A spin glass with unequal bonds on the maple-leaf lattice, repeating every 24 sites

The infinite maple-leaf lattice consists of the integer points (x, y) with x + 3y not divisible by 7, with metric R² = x² + xy + y². Spins σ = ±1 have H = −Σ J σσ′, with bonds on the pairs at R² = 1. The couplings have periods (6,−2) and (2,4). A cell's sites are a (4,−1), b (5,−1), c (1,0), d (2,0), e (3,0), f (4,0), g (5,0), h (0,1), i (1,1), j (2,1), k (3,1), l (5,1), m (6,1), n (0,2), o (2,2), p (3,2), q (4,2), r (5,2), s (6,2), t (1,3), u (2,3), v (3,3), w (4,3), x (1,4). Two letters name a bond, which may cross into the next cell. Unless listed, J = 1.

Sample 1: J = −1 on bg, di, fg, gn, lq, mn, qv, st; J = −2 on ko; J = 2 on ae, bh, cd, ci, ej, fk, gl, jo, ms, mt, op, pq, qr, qw, sx; J = −3 on de, ou; J = 3 on ab, af, as, bx, dw, ef, hi, ot, rw, tu, uv, ux.
Sample 2: J = −1 on as, bh, di, jo, mr, mt, qw; J = −2 on ab, mn; J = 2 on af, bg, bx, cw, dj, fk, gn, hi, ln, rs, tx, ux; J = −3 on qr; J = 3 on ef, ej, fg, lm, lr, ms, ot, rw, tu.
Sample 3: J = −1 on as, cv, cw, ef, ej, hi, ko, ln, ou, pv, tu; J = −2 on ax, ot; J = 2 on ch, ci, gn, ms, mt, pq; J = −3 on bg, bh, in, kp, pu; J = 3 on ae, ek, fg, fk, gh, jk, jo, mr, qv, sx.
Sample 4: J = −1 on as, bg, bx, dw, gh, hn, mr, ux; J = −2 on ab, cd, op; J = 2 on ae, ij, jk, lq, pv; J = −3 on fk; J = 3 on ci, de, di, ek, fg, ln, mn, mt, pu, qr, rs, sx, tu, uv.

Bound each sample's ground-state energy per cell, E₀, over all configurations of the infinite lattice.

Per cell, E = −S + 2W, where S is the sum of the strengths |J|, and W is that sum over the broken (positive) terms. A loop with a negative product of J is frustrated: it must break a bond. If such loops are weighted so that those through each term add to at most its strength, their total weight is at most W. Those tried here repeat no letter, and loops must close in the infinite lattice.

Sample 1 has S = 104. Its shortest candidates have 3 terms (bgh, cdi, dej, dij, ghn, gln, jko, kop, lmn, lqr, mst, opu, otu, pqv, qvw, stx), and the best weights give W ≥ 12. Breaking di, dj, gh, jk, kp, ln, lq, ou, qv, st in every cell would pay for these, but gives ejok no break. Allowing up to 4, 5, 6, 7 terms (33, 53, 85, 144 candidates) gives 12, 13, 14, 15.
The certificate puts weight 2 on otu; 1 on bgh, cdi, dej, gln, jko, kop, lqr, opu, qvw, stx, aedwrs, ijotmn, aedwrms. So E₀ ≥ −104 + 2·15 = −74.
Setting σ = −1 only on a, b, c, d, e, f, h, i, j, k, n, and reversing all spins with each step of (2,4), breaks de, di, gh, jo, kp, ln, lq, ou, qv, st, so W = 15 and E₀ = −74. The shortest loops proved 80% of W.

Sample 2 has S = 94. Its shortest candidates have 3 terms (abf, abx, asx, bgh, cdi, dij, jko, lmn, lmr, lqr, mrs, mst, qvw), and the best weights give W ≥ 11. Breaking ax, bf, bh, di, jk, ln, lq, mr, mt, qv in every cell would pay for these, but gives abgf no break. Allowing up to 4, 5 terms (29, 55 candidates) gives 25/2, 13.
The certificate puts weight 2 on lmn; 1 on abf, asx, bgh, dij, jko, lqr, mrs, mst, abgf, pqwv, cvqrw. So E₀ ≥ −94 + 2·13 = −68.
Setting σ = +1 only on q breaks ab, as, bh, di, jo, lq, mn, mr, mt, pq, qv, so W = 13 and E₀ = −68. The shortest loops proved 85% of W.

Sample 3 has S = 98. Its shortest candidates have 3 terms (abx, aef, bfg, cdw, chi, dej, efk, ejk, gln, jko, lmn, otu, pqv, tux), and the best weights give W ≥ 10. Breaking ab, bf, cd, ef, ej, hi, ko, ln, pv, tu in every cell would pay for these, but gives cidw no break. Allowing up to 4, 5 terms (31, 59 candidates) gives 13, 14.
The certificate puts weight 1 on abx, bfg, cdw, chi, dej, efk, jko, lmn, pqv, tux, chni, jkpo, pqvu, jkpuo. So E₀ ≥ −98 + 2·14 = −70.
Setting σ = −1 only on b, d, i, j, o, p, and reversing all spins with each step of (2,4), breaks ab, bf, cd, ci, de, ef, jk, ln, pq, tu, so W = 14 and E₀ = −70. The shortest loops proved 71% of W.

Sample 4 has S = 98. Its shortest candidates have 3 terms (abf, asx, bfg, cdi, efk, hin, kop, lmr, mrs, opu, tux), and the best weights give W ≥ 10. Breaking as, bf, cd, ef, hi, ko, mr, ou, tx in every cell would pay for these, but gives aekf no break. Allowing up to 4, 5, 6, 7 terms (31, 55, 84, 135 candidates) gives 12, 12, 13, 14.
The certificate puts weight 2 on cdi; 1 on asx, bfg, efk, hin, mrs, opu, aekf, cidw, oput, stux, fglqpk, bhcvutx. So E₀ ≥ −98 + 2·14 = −70.
Setting σ = +1 only on b, h breaks as, bf, cd, ch, dw, fk, hi, mr, op, ux, so W = 14 and E₀ = −70. The shortest loops proved 71% of W.

All this took 0.3 s, with the cell's loops already listed.